Exactly solvable pieces for the spin-1 Heisenberg model on a modulated pyrochlore lattice, J = (1, −1/4)

Spins 1 sit on an infinite pyrochlore lattice with a periodic pattern of couplings. Its 3D cell has four sites (A1 to A4), and A3(1,0,0) is A3 shifted by (1,0,0) cells. Each cell's twelve bonds form two symmetry classes:
class 1, J₁ = 1: A1–A3, A1–A3(1,0,0), A2–A4, A2–A4(0,1,1) (making chains)
class 2, J₂ = −1/4: A1–A2, A1–A2(0,0,−1), A1–A4, A1–A4(0,1,0), A2–A3, A2–A3(1,0,1), A3–A4, A3–A4(−1,1,0) (making a connected net)
H = Σ J Sᵢ·Sⱼ counts each bond once, with ħ = 1. Bound the ground-state energy per site, e.

Decimal bounds are rounded outwards (lower ones down, upper ones up). Gaps and percentages come from the printed numbers.

Let cₖ be the mean of ⟨S·S⟩ over class k. The classes have 1 and 2 bonds per site, so e = c₁ − (1/2)c₂. An operator inequality on a small piece, averaged over its symmetry copies, constrains c₁ and c₂ in any state. Minimizing e under such constraints gives a lower bound. A piece's sites are numbered as listed, and a sum of spins shares its letter with its quantum number.

Single bonds allow −2 ≤ c₁, c₂ ≤ 1, so e ≥ −5/2, with the optimum c = (−2, 1).

Stars.
(a) On the two-arm star {A1, A3, A3(1,0,0)}, K = S₂+S₃ and T = S₁+K give S₁·K = (1/2)T(T+1) − (1/2)K(K+1) − 1, with minimum −3 at (K, T) = (2, 1) (next −2 at (1, 0), then −1 at (1, 1) and (2, 2)). Its two bonds of class 1 give 2c₁ ≥ −3, which the last optimum's −4 violates.
By c₂ ≤ 1 and (a), e = (1/2)(−c₂) + (1/2)(2c₁) ≥ −1/2 − 3/2 = −2, now at c = (−3/2, 1).

Simplices gain nothing, as c = (−3/2, 1) still satisfies the one inequality kept for these pieces: 2c₁ + 4c₂ ≥ −4, from equal weights on the tetrahedron {A1, A2, A3, A4}.

Complete multipartite pieces gain nothing, as c = (−3/2, 1) still satisfies both inequalities kept for these pieces: 2c₁ + 2c₂ ≥ −6, from equal weights on the square {A1, A2, A3, A4} (opposite corners first); and 4c₂ ≥ −6, from equal weights on the square {A1, A3, A2, A4} (opposite corners first).

Pieces with weighted inner bonds.
(b) On the tetrahedron {A1, A3, A2, A4}, K = S₁+S₂, L = S₃+S₄ and T = K+L give −3K·L + 2S₃·S₄ + 2S₁·S₂ = −(3/2)T(T+1) + (5/2)L(L+1) + (5/2)K(K+1) − 8, with minimum −8 at (K, L, T) = (0, 0, 0) and (2, 2, 4) (next −7 at (1, 1, 2)). Its bonds 1–2, 3–4 (class 1) and 1–3, 1–4, 2–3, 2–4 (class 2), counted with their weights, give 4c₁ − 12c₂ ≥ −8, which the last optimum's −18 violates.
By (a) and (b), e = (5/12)(2c₁) + (1/24)(4c₁ − 12c₂) ≥ −5/4 − 1/3 = −19/12, now at c = (−3/2, 1/6).

Trial states give upper bounds.
Put A3 and A4 down and A1 and A2 up in every cell. Then 4 of 4 and 4 of 8 bonds are antiparallel, so c = (−1, 0) and e ≤ −1.
On each antiparallel bond of class 1, with i up and j down, now apply exp(−2iθ SˣᵢSʸⱼ), and write s = sin θ, u = cos θ. These gates commute, and a partner of spin S shortens a site's mean spin by u^(2S). Summing 2S over a site's partners gives m = 4. With g = uᵐ⁻¹, a gated bond's ⟨S·S⟩ is multiplied by gᵢgⱼ + s(gᵢ + gⱼ), and any other's by u^(2S) for each partner that its ends don't share:
  c₁ = −u⁶ − 2su³
  c₂ = 0
At s = 0.27, c ≈ (−1.278896, 0) and e ≤ −1.2788.
Or isolate the bonds {A1, A3} and {A2, A4}, repeated in every cell. Rotation-averaged ground states make all other bonds vanish. So e ≤ (−2 × 2)/4 = −1.

Each row keeps the pieces above it, except in the last column. Gaps run from the exact fractions above to the −1.2788 of the gated state, relative to its magnitude.
pieces added | inequalities kept for these pieces (the strongest for each left side) | e ≥ | gap | e ≥ from these and single bonds
single bonds | 4 | −2.5000 | 95% | −2.5000
stars | 6 | −2.0000 | 56% | −2.0000
simplices | 1 | −2.0000 | 56% | −2.5000
complete multipartite pieces | 2 | −2.0000 | 56% | −2.5000
pieces with weighted inner bonds | 43 | −1.5834 | 24% | −1.7620
The last column also rests on:
  5c₁ + 6c₂ ≥ −8, from weights 2 (1–2, 1–3, 1–4, 1–5) and 1 (3–4, 3–5, 4–5) on the 5-site piece {A1, A3(1,0,0), A2, A3, A4}
  for pieces with weighted inner bonds, e = (17/168)(4c₁ − 12c₂) + (5/42)(5c₁ + 6c₂) ≥ −17/21 − 20/21 = −37/21
Of the inequalities kept in all rows together, 46 aren't printed above, as no bound in the table needs them.

So −1.5834 ≤ e ≤ −1.2788. The gated state leaves slack 0.4422 in (a) and 2.8844 in (b). Multiplied by 5/12 and 1/24, that is 60.5% and 39.5% of the gap of 0.3046. With e ≤ −1.2788, single bonds and the lettered inequalities force −1.500 ≤ c₁ ≤ −1.134; −0.443 ≤ c₂ ≤ 0.289. Separable pairs have c₁ ≥ −1, so there are entangled bonds in class 1.

Varying J₂ alone needs no new inequality. The bound is then a broken line:
J₂ | optimal c | e ≥
−2 to −3/2 | (1, 1) | 1 + 2J₂
−3/2 to 0 | (−3/2, 1/6) | −3/2 + (1/3)J₂
From J₂ = −2 to −3/2 the bound equals the energy of the fully polarized state, which is therefore a ground state there.